Rydberg blockade on a 13-site patch of the kagome lattice, at detuning Δ = 1.5

13 atoms sit on a triangular grid of spacing 1 (dots are empty):
   1   .   .   2
 3   .   4   .   5
   6   7   8   9
 .  10   .  11   .
   .  12  13   .
A radius of 1.3 blockades 16 pairs: 1–3, 2–5, 3–6, 4–7, 4–8, 5–9, 6–7, 6–10, 7–8, 7–10, 8–9, 8–11, 9–11, 10–12, 11–13, 12–13. No such pair may be doubly excited. In units of half the Rabi frequency, H = −Σ σˣᵢ − Δk on the allowed configurations, where k counts excited atoms and Δ = 1.5. Bound the lowest energy E₀.

Bounds, including those on Hψ/ψ, ⟨k⟩ and the cliques' levels, are rounded outwards (lower ones down, upper ones up). Widths come from the printed bounds.

Keeping the blockade only inside the cliques {1,3}, {2,5}, {4}, {6,7,10}, {8,9,11}, {12,13} enlarges the space, which can only lower the energy. Each clique is then a superatom whose drive grows as √size, with lowest level −(1.5 + √(2.25 + 4×3))/2 > −2.638, −(1.5 + √(2.25 + 4×2))/2 > −2.351 and −(1.5 + √(2.25 + 4×1))/2 = −2, so E₀ ≥ −2×2.638 − 3×2.351 − 2 = −14.329.

Off-diagonal elements are ≤ 0, so E₀ ≥ min Hψ/ψ for any ψ > 0 (Barta). The N(k) configurations with k excitations leave at most F(k) atoms free to be excited. Take ψ = 1.08ᵏ. Then Hψ/ψ (last column) is lowest for an excited set that leaves the most free:
k | N | such a set | its free atoms | F | −k/1.08 − 1.5k − 1.08F ≥
0 | 1 | {} | {1…13} | 13 | −14.04
1 | 13 | {1} | {2,4…13} | 11 | −14.31
2 | 62 | {1,2} | {4,6…13} | 9 | −14.58
3 | 136 | {1,2,4} | {6,9…13} | 6 | −13.76
4 | 139 | {1,2,4,6} | {9,11,12,13} | 4 | −14.03
5 | 57 | {1,2,4,6,9} | {12,13} | 2 | −14.29
6 | 6 | {1,2,4,6,9,12} | {} | 0 | −14.56
So this ψ gives E₀ ≥ −14.58. From above, ψ = 1.3ᵏ weights the rows by N×1.69ᵏ ≈ 1, 22.0, 177, 656, 1134, 786, 140. The unrounded weights give ⟨k⟩ ≥ 3.994, so E₀ ≤ −(1.5 + 2/1.3)⟨k⟩ ≤ −12.13.

Now let ψ be any function of k. Barta gives E₀ ≥ −14.17 if every ratio r(k) = ψ(k+1)/ψ(k) has F(k)r(k) ≤ 14.17 − 1.5k − k/r(k−1). Rounding each down:
  r(0) = 14.17/13 → 1.09
  r(1) = (14.17 − 1.5 − 1/1.09)/11 → 1.068
  r(2) = (14.17 − 3 − 2/1.068)/9 → 1.033
  r(3) = (14.17 − 4.5 − 3/1.033)/6 → 1.127
  r(4) = (14.17 − 6 − 4/1.127)/4 → 1.155
  r(5) = (14.17 − 7.5 − 5/1.155)/2 → 1.17
and finally 14.17 − 9 − 6/1.17 ≈ 0.042 ≥ 0. This is a tridiagonal eigenproblem with squared off-diagonals (k+1)F(k) = 13, 22, 27, 24, 20, 12. Rayleigh's upper bound replaces F(k) by its mean (k+1)N(k+1)/N(k), giving 13, 2²×62/13 ≈ 19.1, 3²×136/62 ≈ 19.7, 4²×139/136 ≈ 16.4, 5²×57/139 ≈ 10.3, 6²×6/57 ≈ 3.79.

Or each excited atom brings its own factor:
atoms | neighbours | factor | true occupation ≈
1, 2 | 1: {3} | 1.18 | 0.70
3, 5 | 3: {1,6} | 1.18 | 0.07
4 | 4: {7,8} | 1.59 | 0.75
12, 13 | 12: {10,13} | 1.18 | 0.36
6, 9 | 6: {3,7,10} | 1.15 | 0.52
10, 11 | 10: {6,7,12} | 1.15 | 0.19
7, 8 | 7: {4,6,8,10} | 0.33 | 0.01
Of the 414 configurations, none is worse than the first of these three:
  {7,11,12} excited, {1,2,3,5} free: −4.5 − 1/0.33 − 1/1.15 − 1/1.18 − 4×1.18 ≥ −13.968
  {1,6,8} excited, {2,5,12,13} free: −4.5 − 1/1.18 − 1/1.15 − 1/0.33 − 4×1.18 ≥ −13.968
  {3,7,11,12} excited, {2,5} free: −6 − 2/1.18 − 1/0.33 − 1/1.15 − 2×1.18 ≥ −13.955
So E₀ ≥ −13.968, against −14.58 with one factor.

Barta's and Rayleigh's bounds, each optimized separately, with parameters counted after symmetry and widths relative to the 3.8305 that driving provably gains below −9:
  ψ(k), from the two tridiagonal eigenvalues (6 parameters): [−14.1626, −12.2029], 51%
  a factor per excited atom (7 parameters): [−13.9175, −12.7424], 31%
  × a function of k (12 parameters): [−13.6612, −12.7491], 24%
  × a factor per free atom (17 parameters): [−13.0898, −12.8148], 7.2%
  × pair factors at distance 2 in the blockade graph (22 parameters, 0.1 s): [−13.0743, −12.8155], 6.8%
  eigenvector (all 414 configurations): [−12.8306, −12.8305]

Eigenvectors also give E₀ ≥ −11.7549 at Δ = 1.25 and −13.9726 at 1.75. By concavity in Δ, the ground state's ⟨k⟩ lies between 4(12.8305 − 11.7549) = 4.3024 and 4(13.9726 − 12.8305) = 4.5684.